Ising model on the strained kagome lattice, with J₁, J₂, J₃, J₄ and J₄′

The infinite strained kagome lattice has sites (1,−1), (1,1) of type A and (2,0) of type B, repeated with periods (4,0) and (2,2), with metric R² = x² + 4y². Each site has a spin σ = ±1, and H = Σ J σᵢσⱼ, counting each pair once, with couplings labelled by symmetry class.

class | R² | example | pairs per site
1 | 4 | (−1,1) to (1,1), A–A | 2/3
2 | 5 | (1,1) to (2,0), A–B | 4/3
3 | 13 | (1,1) to (−2,0), A–B | 4/3
4 | 16 | (1,−1) to (1,1), A–A, no site at its midpoint | 2/3
4′ | 16 | (−3,1) to (1,1), A–A, a site at its midpoint | 2/3

Bound the ground-state energy per site, E₀, for (J₁, J₂, J₃, J₄, J₄′) = (2, 1, 2, 2, 1), (3, −3, 1, −1, −1), (4, 1, 2, 4, 4) and (6, 5, −4, −3, 2).

With spatial averages C = ⟨σᵢσⱼ⟩, the energy per site is E = (2/3)J₁C₁ + (4/3)J₂C₂ + (4/3)J₃C₃ + (2/3)J₄C₄ + (2/3)J₄′C₄′. An inequality that holds in every state of a small cluster can be averaged over all the cluster's symmetry images. That makes it a linear constraint on these moments in any configuration, periodic or not. Below, a, b, c, … are the values on a cluster's sites, in order, and brackets give the classes of their pairs. Each step adds a constraint that the last optimum violates, and minimizes E again. The steps were picked from a wider search, with the final certificate known.

For (2, 1, 2, 2, 1), E = (4/3)C₁ + (4/3)C₂ + (8/3)C₃ + (4/3)C₄ + (2/3)C₄′. Term by term, E ≥ −22/3 at the moments (C₁, C₂, C₃, C₄, C₄′) = (−1, −1, −1, −1, −1).
On the triangle a (1,−1), b (−2,0), c (1,1) [ab, bc in class 3; ac in 4], ⟨(a+b+c)²⟩ = 3 + 4C₃ + 2C₄ ≥ 1, as the sum is odd, so L₁ = 1 + 2C₃ + C₄ ≥ 0. It was −2 at the last optimum; now linear programming gives E ≥ −14/3 at (−1, −1, −1, 1, −1).
On the triangle a (2,0), b (−1,1), c (1,1) [bc in 1; ac in 2; ab in 3], (a+b+c)² ≥ 1 gives L₂ = 1 + C₁ + C₂ + C₃ ≥ 0. It was −2; now E ≥ −10/3 at (−1, 0, 0, −1, −1).
On (−1,1), (1,1), (3,1) [ab, bc in 1; ac in 4′], (a+b+c)² ≥ 1 gives L₃ = 1 + 2C₁ + C₄′ ≥ 0. It was −2, but (0, −1, 0, −1, −1) still reaches −10/3.
On (1,−1), (2,0), (1,1) [ab, bc in 2; ac in 4], (a+b+c)² ≥ 1 gives L₄ = 1 + 2C₂ + C₄ ≥ 0. It was −2; now E ≥ −8/3 at (0, −1/2, −1/2, 0, −1).
On (2,0), (−1,1), (3,1) [ac in 2; ab in 3; bc in 4′], (a+b+c)² ≥ 1 gives L₅ = 1 + C₂ + C₃ + C₄′ ≥ 0. It was −1; now E ≥ −22/9 at (−1/3, −1/3, −1/3, −1/3, −1/3).
The certificate is E + 22/9 = L₁ + (4/9)L₂ + (4/9)L₃ + (1/3)L₄ + (2/9)L₅, in which no term is negative. From above, a search of periodic cells suggests σ = −1 only where 2x + y ≡ 1, 3 mod 6 (9-site cell). Per cell 4 of 6, 8 of 12, 8 of 12, 4 of 6 and 4 of 6 pairs are antiparallel, which matches the optimum, so E₀ = −22/9.
Relative to the ordering energy (a uniformly random configuration’s energy minus this one’s), 22/9, the gap went 200%, 91%, 36%, 36%, 9.1%, 0, and dropping one constraint reopens it to 73% (L₁), 36% (L₂), 36% (L₃), 18% (L₄) or 9.1% (L₅). For general couplings the multipliers are (J₃ + J₄ − J₂)/3 on L₁, (2J₁ + 4J₂ + 4J₃ − 4J₄ − 4J₄′)/9 on L₂, (2J₁ − 2J₂ − 2J₃ + 2J₄ + 2J₄′)/9 on L₃, (J₂ − J₃ + J₄)/3 on L₄ and (2J₂ + 2J₃ + 4J₄′ − 2J₁ − 2J₄)/9 on L₅. Varying J₄ alone, the proof holds for 1 ≤ J₄ ≤ 3. Below 1 the structure is beaten by σ = +1 only where x ≡ 0, 1, 2 mod 6 (9-site cell), with moments (−1/3, 1/3, −1, 1, −1/3). Above 3 it is beaten by σ = −1 only where x − y ≡ 0 mod 4 (3-site cell), with moments (−1, 0, 0, −1, 1).

For (3, −3, 1, −1, −1), E = 2C₁ − 4C₂ + (4/3)C₃ − (2/3)C₄ − (2/3)C₄′. With L₁ to L₅, E ≥ −26/3 at (−1, 1, −1, 1, 1).
On (−1,1), (1,1), (0,2) [ab in 1; ac, bc in 2], (a+b−c)² ≥ 1 gives L₆ = 1 + C₁ − 2C₂ ≥ 0. It was −2; now E ≥ −14/3 at (−1/3, 1/3, −1, 1, 1).
On the sites of L₅, (a+b−c)² ≥ 1 gives L₇ = 1 − C₂ + C₃ − C₄′ ≥ 0. It was −4/3; now E ≥ −34/9 at (−1/3, 1/3, −1, 1, −1/3).
The certificate is E + 34/9 = (2/9)L₂ + (16/9)L₆ + (2/3)L₇ + (4/9)(1 + C₃) + (2/3)(1 − C₄). Take σ = +1 only where x ≡ 0, 1, 2 mod 6 (9-site cell). Per cell 4 of 6, 4 of 12, 12 of 12, 0 of 6 and 4 of 6 pairs are antiparallel, which matches the optimum, so E₀ = −34/9.
Relative to the ordering energy, 34/9, the gap went 129%, 24%, 0, and dropping one constraint reopens it to 59% (L₆) or 24% (L₇). Dropping just L₂ costs nothing. For general couplings the multipliers are (4J₁ + 4J₂ − 2J₄′)/9 on L₂, (2J₁ − 4J₂ + 2J₄′)/9 on L₆, −2J₄′/3 on L₇, (12J₃ + 8J₄′ − 4J₁ − 4J₂)/9 on (1 + C₃) and −2J₄/3 on (1 − C₄). Varying J₃ alone, the proof holds for J₃ ≥ 2/3. Below 2/3 the structure is beaten by σ = −1 only where x ≡ 0, 1 mod 4 (6-site cell), with moments (−1, 0, 0, 1, 1).

For (4, 1, 2, 4, 4), E = (8/3)C₁ + (4/3)C₂ + (8/3)C₃ + (8/3)C₄ + (8/3)C₄′. With L₁ to L₇, E ≥ −16/3 at (0, 0, 0, −1, −1).
The certificate is E + 16/3 = (4/3)L₁ + (4/3)L₃ + (2/3)L₄ + (2/3)(1 + C₄) + (4/3)(1 + C₄′). Take σ = −1 only where x + 2y ≡ 0, 1, 3, 4 mod 8 (12-site cell). Per cell 4 of 8, 8 of 16, 8 of 16, 8 of 8 and 8 of 8 pairs are antiparallel, which matches the optimum, so E₀ = −16/3.
Relative to the ordering energy, 16/3, dropping one constraint reopens the gap to 25% (L₁) or 50% (L₃). Dropping just L₄ costs nothing. In this structure (6,0), (0,2), (2,0) and (4,2) and their periodic copies can each change at no cost, and no two share a term, so the residual entropy is at least (1/3) ln 2 per site.

For (6, 5, −4, −3, 2), E = 4C₁ + (20/3)C₂ − (16/3)C₃ − 2C₄ + (4/3)C₄′. With L₁ to L₇, E ≥ −50/3 at (−1, −1, 1, 1, 1).
On the sites of L₆, (a+b+c)² ≥ 1 gives L₈ = 1 + C₁ + 2C₂ ≥ 0. It was −2; now E ≥ −12 at (0, −1/2, 1, 1, −1).
On the sites of L₅, (b+c−a)² ≥ 1 gives L₉ = 1 − C₂ − C₃ + C₄′ ≥ 0. It was −1/2; now E ≥ −34/3 at (−1/3, −1/3, 1, 1, −1/3).
The certificate is E + 34/3 = 4L₈ + (4/3)L₉ + 4(1 − C₃) + 2(1 − C₄). Take σ = +1 only where x ≡ 0 mod 3 (9-site cell). Per cell 4 of 6, 8 of 12, 0 of 12, 0 of 6 and 4 of 6 pairs are antiparallel, which matches the optimum, so E₀ = −34/3.
Relative to the ordering energy, 34/3, the gap went 47%, 5.9%, 0, and dropping one constraint reopens it to 47% (L₈) or 5.9% (L₉). The simpler choice of σ = −1 only where 3x + y ≡ 0, 2 mod 8 (6-site cell) has moments (0, −1/2, 1/2, 0, −1), so the certificate's nonzero terms are 1 − C₃ = 1/2 and 1 − C₄ = 1, and it lies 4·(1/2) + 2·1 = 4 above the lower bound.

The searches whose results were kept took under 0.01 s, with candidate clusters and inequalities already listed.